Charge transfer with three strictly correlated electrons on 7 sites of a triangular lattice

A finite lattice model has three electrons, at most one per site. Along two unit vectors at 60°, the sites are A (1,0), B (2,0), C (3,0), D (0,1), E (1,1), F (2,1), G (3,1):

   A B C
  D E F G

The Coulomb pair energy 60/r is rounded to w = 60, 35, 30, 23, 20 at squared distances r² = 1, 3, 4, 7, 9. For 0 ≤ x ≤ 0.9 the mean occupations are ρ = A x, B x, C 0.4, D 0.9 − x, E 0.3, F 1 − x, G 0.4. A plan is a mixture of configurations (lists of occupied sites) with these means, and V(x) is the least mean repulsion of any plan.

The pair energies are
   B  C  D  E  F  G
A 60 30 60 60 35 23
B    60 35 60 60 35
C       23 35 60 60
D          60 30 20
E             60 30
F                60

Lower bounds. For a potential u on the sites, let c be the least of repulsion minus summed u over the 35 configurations. Averaging over a plan gives V(x) ≥ c + Σ u_i ρ_i(x), a line of slope u_A + u_B − u_D − u_F. Each u below is optimal at the stated x, and a configuration that attains c is in brackets.
1. At x = 0, u = (3, 15, 3, 0, 40, 40, 0) has c = 113 − 43 = 70 (AEG) and Σuρ = 53.2 − 22x, so V ≥ 123.2 − 22x.
2. At x = 0.9, u = (57, 87, 32, 25, 62, 37, 0) has c = 150 − 176 = −26 (ABC) and Σuρ = 90.9 + 82x, so V ≥ 64.9 + 82x.
3. Lines 1 and 2 cross at x ≈ 0.56, where u = (28, 40, 12, 0, 35, 35, 0) has c = 118 − 68 = 50 (ABG) and Σuρ = 50.3 + 33x, so V ≥ 100.3 + 33x.
4. Lines 1 and 3 cross at x ≈ 0.42, where u = (12, 24, 12, 0, 35, 35, 0) has c = 125 − 59 = 66 (ACE) and Σuρ = 50.3 + x, so V ≥ 116.3 + x.
5. Lines 2 and 3 cross at x ≈ 0.72, where u = (30, 60, 30, 0, 37, 37, 0) has c = 155 − 127 = 28 (ABF) and Σuρ = 60.1 + 53x, so V ≥ 88.1 + 53x.
6. Lines 1 and 4 cross at x = 0.3, where u = (12, 24, 12, 0, 35, 40, 5) has c = 125 − 64 = 61 (ACF) and Σuρ = 57.3 − 4x, so V ≥ 118.3 − 4x.
7. Lines 3 and 5 cross at x = 0.61, where u = (28, 56, 28, 0, 35, 35, 0) has c = 118 − 84 = 34 (ABG) and Σuρ = 56.7 + 49x, so V ≥ 90.7 + 49x.
8. Lines 1 and 6 cross at x ≈ 0.27, where u = (8, 20, 8, 0, 40, 45, 5) has c = 113 − 53 = 60 (AEG) and Σuρ = 62.2 − 17x, so V ≥ 122.2 − 17x.

Upper bounds. At both ends, and wherever the highest line changes, a plan attains it:
x = 0: 0.4 CDF + 0.3 DFG + 0.2 DEF + 0.1 EFG costs 0.4·113 + 0.3·110 + 0.2·150 + 0.1·150 = 123.2.
Lines 1 and 8, x = 1/5 = 0.2: 0.4 CDF + 0.2 AEG + 0.2 BDF + 0.1 DFG + 0.1 EFG costs 0.4·113 + 0.2·113 + 0.2·125 + 0.1·110 + 0.1·150 = 118.8.
Lines 8 and 6, x = 3.9/13 = 0.3: 0.4 CDF + 0.2 AEG + 0.2 BDF + 0.1 AFG + 0.1 BEG costs 0.4·113 + 0.2·113 + 0.2·125 + 0.1·118 + 0.1·125 = 117.1.
Lines 6 and 4, x = 2/5 = 0.4: 0.2 ACF + 0.2 AEG + 0.2 BDF + 0.2 CDF + 0.1 BDG + 0.1 BEG costs 0.2·125 + 0.2·113 + 0.2·125 + 0.2·113 + 0.1·90 + 0.1·125 = 116.7.
Lines 4 and 3, x = 16/32 = 0.5: 0.3 ACF + 0.2 BDF + 0.2 BDG + 0.1 ACE + 0.1 AEG + 0.1 BEG costs 0.3·125 + 0.2·125 + 0.2·90 + 0.1·125 + 0.1·113 + 0.1·125 = 116.8.
Lines 3 and 7, x = 9.6/16 = 0.6: 0.2 ABG + 0.2 ACE + 0.2 ACF + 0.2 BDF + 0.1 BDG + 0.1 BEG costs 0.2·118 + 0.2·125 + 0.2·125 + 0.2·125 + 0.1·90 + 0.1·125 = 120.1.
Lines 7 and 5, x = 2.6/4 = 0.65: 0.3 ABG + 0.2 ACE + 0.2 BDF + 0.15 ACF + 0.1 BEG + 0.05 BCD costs 0.3·118 + 0.2·125 + 0.2·125 + 0.15·125 + 0.1·125 + 0.05·118 = 122.55.
Lines 5 and 2, x = 23.2/29 = 0.8: 0.4 ABG + 0.2 ABF + 0.2 ACE + 0.1 BCD + 0.1 BCE costs 0.4·118 + 0.2·155 + 0.2·125 + 0.1·118 + 0.1·155 = 130.5.
x = 0.9: 0.4 ABG + 0.2 ABC + 0.1 ABE + 0.1 ABF + 0.1 ACE + 0.1 BCE costs 0.4·118 + 0.2·150 + 0.1·180 + 0.1·155 + 0.1·125 + 0.1·155 = 138.7.
Mixing neighbouring plans attains it in between, so V is exact throughout. Its greatest sag below its end-to-end chord is 15.01, and relative to that the largest gap was 53% with 2 lines, 18% with 3, 15% with 4, 3.3% with 5 and 2.4% with 6 or 7.

At a kink two potentials are optimal, so their difference stops a combination of counts n from fluctuating:
x | slope | in every optimal plan
0.2 | −22 → −17 | n(DE) = 1
0.3 | −17 → −4 | 9n(EF) + 4n(DG) = 13
0.4 | −4 → 1 | n(FG) = 1
0.5 | 1 → 33 | n(AB) = 1
0.6 | 33 → 49 | n(BC) = 1
0.65 | 49 → 53 | n(B) − n(DG) = 0
0.8 | 53 → 82 | 27n(AB) + 25n(DE) + 2n(C) = 54, and also n(ABC) = 2
For any bias b between 1 and 33, V(x) − bx is least at x = 0.5.